Anisotropic chiral two-photon Rabi model with a Kerr term: lowest level of a sector

A doublet (σz = ±1, σ₊ = σ₋† = |↑⟩⟨↓|) couples to untruncated oscillators a and b. In units of a's quantum,
H = a†a + b†b + 2.5σz + 0.1a†²a² + 0.6(a²σ₊ + a†²σ₋) + 0.25(b†²σ₊ + b²σ₋).
Enclose the lowest energy E among the states that H connects to |0,0,↑⟩ (no quanta in a, none in b).

Bounds are rounded outwards (lower ones down, upper ones up). Gaps, misses and percentage errors come from the printed numbers.

b²σ₋ annihilates |0,0,↑⟩, and a†²σ₋ and b†²σ₊ alternately generate |0,0,↑⟩, |2,0,↓⟩, |2,2,↑⟩, |4,2,↓⟩, |4,4,↑⟩, …. In this chain d(n) = ⟨n|H|n⟩ and β(n) = ⟨n−1|H|n⟩², counting sites from 0.
|2j,2j,↑⟩: d(2j) = 2j + 2j + 2.5 + 0.1(2j)(2j−1) = 0.4j² + 3.8j + 2.5, β(2j) = 0.0625(2j)(2j−1).
|2j+2,2j,↓⟩: d(2j+1) = (2j+2) + 2j − 2.5 + 0.1(2j+2)(2j+1) = 0.4j² + 4.6j − 0.3, β(2j+1) = 0.36(2j+2)(2j+1).
Thus d = 2.5, −0.3, 6.7, 4.7, 11.7, 10.5, 17.5, 17.1, … and β = 0, 0.72, 0.125, 4.32, 0.75, 10.8, 1.875, 20.16, ….

For any weight q > 0, a link can lower the energy by at most qψ(n)² + (β/q)ψ(n−1)², by a completed square. So H ≥ diag R, with R(n) = d(n) − q(n) − β(n+1)/q(n+1) and q(0) = 0. The weights q(2j) = 0.625(2j) and q(2j+1) = 0.2(2j+2) give
R(2j) = 0.4j² + 3.8j + 2.5 − 0.625(2j) − 1.8(2j+1) = 0.4j² − 1.05j + 0.7,
R(2j+1) = 0.4j² + 4.6j − 0.3 − 0.2(2j+2) − 0.1(2j+1) = 0.4j² + 4j − 0.8.
So R = 0.7, −0.8, 0.05, 3.6, 0.2, … and E ≥ R(1) = −0.8.

Now keep sites 0 to 3 exact. For the tail, q(2j) = 1.25(2j) and q(2j+1) = 1.25(2j+2) give
R(2j) = 0.4j² + 3.8j + 2.5 − 1.25(2j) − 0.288(2j+1) = 0.4j² + 0.724j + 2.212,
R(2j+1) = 0.4j² + 4.6j − 0.3 − 1.25(2j+2) − 0.05(2j+1) = 0.4j² + 2j − 2.85.
Beyond site 3, R(n) ≥ R(5) = 2.75 ≥ x = −0.5553, so there the pivots of H − x, eliminated inwards by p(n) = d(n) − x − β(n+1)/p(n+1), are at least q(n). From q(4) = 5, rounding down:
p(3): 5.2553 − 0.75/5 → 5.1053
p(2): 7.2553 − 4.32/5.1053 → 6.4091
p(1): 0.2553 − 0.125/6.4091 → 0.2357
p(0): 3.0553 − 0.72/0.2357 → 0.0005
All are positive, so E ≥ −0.5553. The state ψ = (56, −200, 11, −4) has Σψ² = 43273 and Σdψ² = 7840 − 12000 + 810.7 + 75.2 = −3274.1, and the links subtract 2(11200√0.72 + 2200√0.125 + 44√4.32) ≥ 20745.5, so ⟨H⟩ ≤ (−3274.1 − 20745.5)/43273 ≤ −0.555.

The coupling lowers the level by S = d(1) − E ≈ 0.255. Each row is a separate certificate, whose pivots keep more digits than the worked ones.
last site kept | lower (pivots) | upper (chain cut there) | gap/S | time
1 | −0.584 | −0.537 | 0.18 | 3 ms
2 | −0.5553 | −0.5530 | 0.0090 | 3 ms
3 | −0.555171 | −0.555102 | 2.7e-4 | 4 ms
4 | −0.5551331 | −0.5551293 | 1.5e-5 | 4 ms
5 | −0.555131809 | −0.555131748 | 2.4e-7 | 4 ms

The bound −0.8 misses by 96% of S, of which 46% is ⟨R⟩ − R(1) and 54% the dropped squares. Uncertified, ⟨a†a⟩ ≈ 1.86, ⟨b†b⟩ ≈ 0.00652 and ⟨σz⟩ ≈ −0.852.

Second-order perturbation theory about site 1 gives −0.3 − 0.72/2.8 − 0.125/7 ≈ −0.575, which is too low by 7.8% of S.

With the couplings scaled by λ, new round weights, and the miss and S taken from each row's upper bound:
λ | bound from the least R | E | its miss/S
0.25 | −0.3303 | [−0.3171, −0.3170] | 78%
0.5 | −0.4250 | [−0.3674, −0.3673] | 86%
1.5 | −1.325 | [−0.835, −0.834] | 92%
2 | −2.050 | [−1.187, −1.186] | 98%
3 | −3.87 | [−2.24, −2.23] | 85%